Delsarte–Yudin and Cohn–Woo three-point bounds for 23 axes on ℝP⁷ with the Riesz repulsion 1/r^(3/2)

N = 23 undirected axes in ℝ⁸ act as classical particles. Two at an angle θ have the distance r = sin θ. The energy E sums 1/r^(3/2) over all 253 pairs, and E₀ is its minimum.

Bounds are rounded outwards (lower ones down, upper ones up). The percentages that pairs and triples leave or close come from the printed bounds.

With t = cos²θ, a pair has f(t) = 1/(1 − t)^(3/4). The zonal polynomials of ℝP⁷ are P₁ = (8t − 1)/7, P₂ = (40t² − 20t + 1)/21, P₃ = (896t³ − 840t² + 180t − 5)/231, P₄ = (3840t⁴ − 5376t³ + 2240t² − 280t + 5)/429, … By the addition theorem, each structure factor S_k = 1 + (2/23) Σ_pairs P_k(t) is a sum of squares. For h = Σ c_k P_k,
E = 264.5 c₀ − 11.5 h(1) + Σ_pairs (f − h) + 11.5 Σ_(k≥1) c_k S_k,
so E₀ ≥ 264.5 c₀ − 11.5 h(1) if h ≤ f and c₁, c₂, … ≥ 0.

Where should h touch f? The uniform moments are ⟨t^j⟩ = 1/8, 3/80, … If S₁ to S_m vanished, a particle's 22 partners would have Σ t^j = 23⟨t^j⟩ − 1 = 15/8, −11/80, … up to j = m. Rule m, the Gauss or Radau quadrature for these sums, puts w partners at each root t of a polynomial. As f's derivatives are nonnegative, its Hermite interpolant there is an h ≤ f. Each has c_k ≥ 0, and proves E₀ ≥ 11.5 Σ w f. The last column is the rule's own 1 + Σ w P_(m+1)(t), which no real configuration can make negative. All entries are calculated from the unrounded t and w.
m | polynomial | t (w) | f(t) | lower bound | S_(m+1)
1 | 176t − 15 | 0.085 (22) | 1.069 | 270.480 | 0.57
At m = 2, the rule has a root outside (0, 1). Rule 1 has S₃ = 1.5, S₄ = 0.71, S₅ = 1.1, S₆ = 0.96, S₇ = 0.98, and nothing negative up to k = 12, so by duality those degrees add nothing.

The tangent at t = 0.09 is, to 5 decimals,
h = 1.07329 + 0.88458(t − 0.09)
= 0.99368 + 0.88458t
= 1.10426 + 0.77401 P₁.
Here f − h = (t − 0.09)² f⁽²⁾(ξ)/2 ≥ 0, h(1) = 1.87827 and E₀ ≥ 270.47.

Rule 1 needs equiangular axes with Σ_z (x·z)(z·y) = (23/8) x·y. Among the 21 triangles on a pair, positive minus negative products of cosines would number (7/8)/√t = 2.9972, so 11.9986 would be positive, which isn't an integer. About one particle, each of its partners would see others at azimuthal cosines 0.226 (×11.999), −0.412 (×9.001), so (from the unrounded values) their structure factors on S⁶ would start 0, 0, 0.76, 0.5, 1.52, 1.46.

For three distinct particles x, y, z let u = x·y, v = x·z, p = y·z − uv and q = (1 − u²)(1 − v²). The zonal polynomials of the azimuths about x become Q₀ = 1, Q₁ = p, Q₂ = (7p² − q)/6, Q₃ = (3p³ − pq)/2, Q₄ = (33p⁴ − 18p²q + q²)/16, Q₅ = (143p⁵ − 110p³q + 15pq²)/48, … Averaged over triples, for i, j of the parity of k, M_k[i, j] = 21⟨u^i v^j Q_k⟩ + ⟨u^(i+j) (1 − u²)^k⟩ is positive semidefinite, by the same addition theorem, and the Gram determinant requires q ≥ p². A semidefinite program adds this up to total degree D, and interval arithmetic verifies its bound (D = 20 lost precision and is left out).
D | moments | nearest shells t (w) with w > 0.06, uncertified | lower bound | seconds
8 | 14 | 0.09 (22) | no gain | 0.2
12 | 33 | 0.09 (22) | no gain | 0.3
16 | 63 | 0.09 (22) | no gain | 0.9

The best of 1000 numerical descents has, numerically, 8 kinds of site, with t from 0.001 to 0.155. Its verified energy gives 270.480 ≤ E₀ ≤ 270.712. Random positions average 288.18, so the correlation energy (the amount that the upper bound saves) is 17.47. Pairs alone leave 1.3% of the correlation energy. Triples close 0% of that at D = 8, 0% at D = 12 and 0% at D = 16, leaving 1.3%.